Binary alloy on the fcc lattice, with V₁, V₂ and V₃

The infinite fcc lattice consists of the integer points (x, y, z) with x + y + z even, with metric R² = x² + y² + z². Each site has an occupation n = 0 or 1, and H = Σ V nᵢnⱼ, counting each pair once, with couplings labelled by symmetry class. A solute atom has n = 1, and a host atom n = 0.

class | R² | example | pairs per site
1 | 2 | (0,0,0) to (1,1,0) | 6
2 | 4 | (0,0,0) to (2,0,0) | 3
3 | 6 | (0,0,0) to (2,1,1) | 12

Bound the least energy per site E₀ at each concentration θ from 0 to 1/2, for (V₁, V₂, V₃) = (5, 1, −1), (8, 4, 1), (5, 1, 1), (8, −3, 5), (−3, −2, 2) and (20, 8, −5).

With spatial averages θ = ⟨n⟩ and P = ⟨nᵢnⱼ⟩, the energy per site is E = 6V₁P₁ + 3V₂P₂ + 12V₃P₃. An inequality that holds in every state of a small cluster can be averaged over all the cluster's symmetry images. That makes it a linear constraint on these moments in any configuration, periodic or not. Below, a, b, c, … are the values on a cluster's sites, in order, and brackets give the classes of their pairs. Coexisting domains of two structures attain the chord between their points (θ, E). Kanamori's method proves a chord to be E₀ by writing E minus the chord as a sum of nonnegative terms.

For (5, 1, −1), E = 30P₁ + 3P₂ − 12P₃. A search of periodic cells suggests these structures, with moments (θ, P₁, P₂, P₃):
I: the pure host; (0, 0, 0, 0); E = 0
II: solute atoms only where 3x + 5y − z ≡ 0 mod 12 (6-site cell, space group C2/m); (1/6, 0, 0, 1/18); E = −2/3
III: solute atoms only where 2x + z ≡ 0 mod 4 (4-site cell, D0₂₂ order); (1/4, 0, 1/6, 1/12); E = −1/2
IV: solute atoms only where x − z ≡ 0 mod 3 (3-site cell, space group Immm); (1/3, 1/18, 1/9, 1/6); E = 0
V: solute atoms only where 2x + z ≡ 0, 1 mod 4 (4-site cell, chalcopyrite-like order); (1/2, 1/6, 1/3, 1/3); E = 2

On the tetrahedron a (0,−1,−1), b (2,0,0), c (1,1,0), d (1,0,1) [bc, bd, cd in class 1; ab, ac, ad in 3], the integer N = b+c+d−a has ⟨N⟩ = 2θ and ⟨N²⟩ = 4θ + 6P₁ − 6P₃, so N(N−1) ≥ 0 gives L₁ = θ + 3P₁ − 3P₃ ≥ 0.
Chord I–II is exact, as E + 4θ = 4L₁ + 18P₁ + 3P₂ ≥ 0.
On the regular octahedron a (1,0,−1), b (1,−1,0), c (0,0,0), d (2,0,0), e (1,1,0), f (1,0,1) [ab, ac, ad, ae, bc, bd, bf, ce, cf, de, df, ef in 1; af, be, cd in 2], N = a+b+c+d+e+f has ⟨N⟩ = 6θ and ⟨N²⟩ = 6θ + 24P₁ + 6P₂, so (N−1)(N−2) ≥ 0 gives L₂ = 1 − 6θ + 12P₁ + 3P₂ ≥ 0.
Chord II–III is exact, as E − (2θ − 1) = 4L₁ + L₂ + 6P₁ ≥ 0.
On the regular tetrahedron a (0,0,0), b (1,1,0), c (1,0,1), d (0,1,1) [all pairs in class 1], N = a+b+c+d has ⟨N⟩ = 4θ and ⟨N²⟩ = 4θ + 12P₁, so (N−1)(N−2) ≥ 0 gives L₃ = 1 − 4θ + 6P₁ ≥ 0.
Chord III–IV is exact, as E − (6θ − 2) = 4L₁ + L₂ + L₃ ≥ 0.
On the sites of L₂, N = a+b+c+d+e+f has ⟨N⟩ = 6θ and ⟨N²⟩ = 6θ + 24P₁ + 6P₂, so (N−2)(N−3) ≥ 0 gives L₄ = 1 − 4θ + 4P₁ + P₂ ≥ 0.
Chord IV–V is exact, as E − (12θ − 4) = 4L₁ + L₃ + 3L₄ ≥ 0.

The formation energies E − 21θ are −25/6 (II), −23/4 (III), −7 (IV) and −17/2 (V). A linear program at fixed θ also bounds E₀, starting from the range that the one-site moment leaves each term alone (Fréchet's inequalities). The table gives its bound at the θ of II, III, IV and V as larger clusters are admitted, and the worst gap there, relative to the 13/4 by which V beats a random arrangement with the same θ, which has E = 21/4.

θ | 1/6 | 1/4 | 1/3 | 1/2 | gap
each term alone (Fréchet) | −2 | −3 | −4 | −6 | 246%
plus L on ≤ 4 sites | −2/3 | −1 | −1/3 | 1 | 31%
plus L on ≤ 6 sites | −2/3 | −1/2 | 0 | 2 | 0

For (8, 4, 1), E = 48P₁ + 12P₂ + 12P₃. The candidates are:
I: θ = 0, E = 0
VI: solute atoms only at (0,0,0), with periods (2,2,0), (2,0,2), (0,2,2) (8-site cell, space group Fm-3m); (1/8, 0, 0, 0); E = 0
II: θ = 1/6, E = 2/3
VII: solute atoms only at (0,0,0), with periods (1,0,1), (1,2,−1), (−1,2,1) (4-site cell, space group Cmmm); (1/4, 1/24, 0, 1/24); E = 5/2
VIII: solute atoms only where 3x + 5y − z ≡ 0, 4 mod 12 (6-site cell, space group C2/m); (1/3, 1/12, 0, 5/36); E = 17/3
IX: solute atoms only at (0,0,0), (1,1,0), (0,1,3), with periods (2,2,0), (2,0,2), (0,2,2) (8-site cell, space group R-3m); (3/8, 1/8, 0, 1/8); E = 15/2
X: solute atoms only where x + y − z ≡ 0 mod 4 (2-site cell, L1₁ order); (1/2, 1/4, 0, 1/4); E = 15

Chord I–VI is exact, as E = 48P₁ + 12P₂ + 12P₃ ≥ 0.
On a (1,0,−1), b (1,−1,0), c (0,0,0), d (2,0,0), e (1,1,0), f (0,−1,1), g (1,0,1), k (0,1,1) [ab, ac, ad, ae, bc, bd, bf, bg, ce, cf, cg, ck, de, dg, eg, ek, fg, gk in 1; ag, be, cd, fk in 2; af, ak, bk, df, dk, ef in 3], N = a+b+c+d+e+f+g+k has ⟨N⟩ = 8θ and ⟨N²⟩ = 8θ + 36P₁ + 8P₂ + 12P₃, so (N−1)(N−2) ≥ 0 gives L₅ = 1 − 8θ + 18P₁ + 4P₂ + 6P₃ ≥ 0.
Chord VI–II is exact, as E − (16θ − 2) = 2L₅ + 12P₁ + 4P₂ ≥ 0.
Chord II–VII is exact, as E − (22θ − 3) = L₂ + 2L₅ + P₂ ≥ 0.
On the sites of L₅, N = a+b+c+d+e+f+g+k has ⟨N⟩ = 8θ and ⟨N²⟩ = 8θ + 36P₁ + 8P₂ + 12P₃, so (N−2)(N−3) ≥ 0 gives L₆ = 3 − 16θ + 18P₁ + 4P₂ + 6P₃ ≥ 0.
Chord VII–VIII is exact, as E − (38θ − 7) = L₂ + 2L₆ + P₂ ≥ 0.
Chord VIII–IX is exact, as E − (44θ − 9) = 3L₄ + 2L₆ + P₂ ≥ 0.
On the sites of L₅, N = a+b+c+d+e+f+g+k has ⟨N⟩ = 8θ and ⟨N²⟩ = 8θ + 36P₁ + 8P₂ + 12P₃, so (N−3)(N−4) ≥ 0 gives L₇ = 3 − 12θ + 9P₁ + 2P₂ + 3P₃ ≥ 0.
Chord IX–X is exact, as E − (60θ − 15) = 3L₄ + 4L₇ + P₂ ≥ 0.
The formation energies E − 72θ are −9 (VI), −34/3 (II), −31/2 (VII), −55/3 (VIII), −39/2 (IX) and −21 (X). At θ = 1/2 the linear program's bound, with Fréchet's inequalities always kept, drops from 15 to 29/2 without L₄ and 13 without L₇. No other single L matters there.

For (5, 1, 1), E = 30P₁ + 3P₂ + 12P₃. The candidates are:
I: θ = 0, E = 0
VI: θ = 1/8, E = 0
XI: solute atoms only at (0,0,0), with periods (2,0,0), (0,2,0), (0,0,2) (4-site cell, L1₂ order); (1/4, 0, 1/4, 0); E = 3/4
XII: solute atoms only at (0,0,0), (1,0,1), (1,0,3), with periods (2,2,0), (2,0,2), (0,2,2) (8-site cell, space group I4/mmm); (3/8, 1/12, 1/4, 1/12); E = 17/4
XIII: solute atoms only where y ≡ 0 mod 2 (2-site cell, L1₀ order); (1/2, 1/6, 1/2, 1/6); E = 17/2

Chord I–VI is exact, as E = 30P₁ + 3P₂ + 12P₃ ≥ 0.
Chord VI–XI is exact, as E − (6θ − 3/4) = (3/4)L₅ + (33/2)P₁ + (15/2)P₃ ≥ 0.
On the sites of L₁, N = a+b+c+d has ⟨N⟩ = 4θ and ⟨N²⟩ = 4θ + 6P₁ + 6P₃, so (N−1)(N−2) ≥ 0 gives L₈ = 1 − 4θ + 3P₁ + 3P₃ ≥ 0.
Chord XI–XII is exact, as E − (28θ − 25/4) = (3/2)L₃ + (3/4)L₆ + (5/2)L₈ ≥ 0.
Chord XII–XIII is exact, as E − (34θ − 17/2) = (3/2)L₃ + (3/2)L₇ + (5/2)L₈ ≥ 0.
The formation energies E − 45θ are −45/8 (VI), −21/2 (XI), −101/8 (XII) and −14 (XIII). At θ = 1/2 the linear program's bound drops from 17/2 to 8 without L₇ and 49/6 without L₈. No other single L matters there.

For (8, −3, 5), E = 48P₁ − 9P₂ + 60P₃. The candidates are:
I: θ = 0, E = 0
XI: θ = 1/4, E = −9/4
XIII: θ = 1/2, E = 27/2

On (0,0,0), (2,0,0) [in class 2], L₉ = ⟨b(1−a)⟩ = θ − P₂ ≥ 0.
Chord I–XI is exact, as E + 9θ = 9L₉ + 48P₁ + 60P₃ ≥ 0.
On (0,0,0), (2,0,0), (0,1,1) [ac in 1; ab in 2; bc in 3], (b+c−a)(b+c−a−1) ≥ 0 gives L₁₀ = θ − P₁ − P₂ + P₃ ≥ 0.
Chord XI–XIII is exact, as E − (63θ − 18) = 18L₈ + 3L₉ + 6L₁₀ ≥ 0.
The formation energies E − 99θ are −27 (XI) and −36 (XIII). At θ = 1/2 the linear program's bound drops from 27/2 to 165/14 without L₈ and 23/2 without L₁₀. No other single L matters there.

For (−3, −2, 2), E = −18P₁ − 6P₂ + 24P₃. The candidates are:
I: θ = 0, E = 0
XIV: solute atoms only where z ≡ 0 mod 3 (3-site cell, space group I4/mmm); (1/3, 1/9, 2/9, 0); E = −10/3
XV: solute atoms only where z ≡ 0, 1 mod 4 (4-site cell, space group P4/nmm); (1/2, 1/3, 1/3, 1/6); E = −4

On the centred triangle a (0,1,−1), b (−1,−1,0), c (0,0,0), d (1,0,1) [ac, bc, cd in 1; ab, ad, bd in 3], N = a+b−c+d has ⟨N⟩ = 2θ and ⟨N²⟩ = 4θ − 6P₁ + 6P₃, so N(N−1) ≥ 0 gives L₁₁ = θ − 3P₁ + 3P₃ ≥ 0.
Chord I–XIV is exact, as E + 10θ = 6L₁₀ + 4L₁₁ + 6P₃ ≥ 0.
On (1,2,−1), (0,0,0), (2,1,1) [all pairs in class 3], (a+b+c−1)(a+b+c−2) ≥ 0 gives L₁₂ = 1 − 3θ + 3P₃ ≥ 0.
Chord XIV–XV is exact, as E − (−4θ − 2) = 6L₁₀ + 4L₁₁ + 2L₁₂ ≥ 0.
The formation energies E are −10/3 (XIV) and −4 (XV). At θ = 1/2 the linear program's bound drops from −4 to −5 without L₁₀, −6 without L₁₁ and −9/2 without L₁₂. No other single L matters there.

For (20, 8, −5), E = 120P₁ + 24P₂ − 60P₃. The candidates are:
I: θ = 0, E = 0
II: θ = 1/6, E = −10/3
IV: θ = 1/3, E = −2/3
V: θ = 1/2, E = 8

Chord I–II is exact, as E + 20θ = 20L₁ + 60P₁ + 24P₂ ≥ 0.
On a (1,0,−1), b (0,1,−1), c (1,−1,0), d (2,0,0), e (−1,1,0), f (0,2,0), g (1,0,1), k (0,1,1), add these lines, whose means follow the arrows:
  a + b + g + k → 4θ
  ac + ad + be + bf + cd + cg + dg + ef + ek + fk − (ab + gk) → 8P₁
  ag + bk → 2P₂
  −(ae + af + bc + bd + ck + dk + eg + fg) − 2(ak + bg) → −12P₃
Over 2⁸ states the least sum is 0, so L₁₃ = 2θ + 4P₁ + P₂ − 6P₃ ≥ 0.
Chord II–IV is exact, as E − (16θ − 6) = 8L₁ + 6L₂ + 6L₁₃ ≥ 0.
Chord IV–V is exact, as E − (52θ − 18) = 4L₃ + 14L₄ + 10L₁₃ ≥ 0.
The formation energies E − 84θ are −52/3 (II), −86/3 (IV) and −34 (V). At θ = 1/2 the linear program's bound drops from 8 to 106/15 without L₄ and 5 without L₁₃. No other single L matters there.

The searches whose results were kept took 0.2 s, with candidate clusters and inequalities already listed.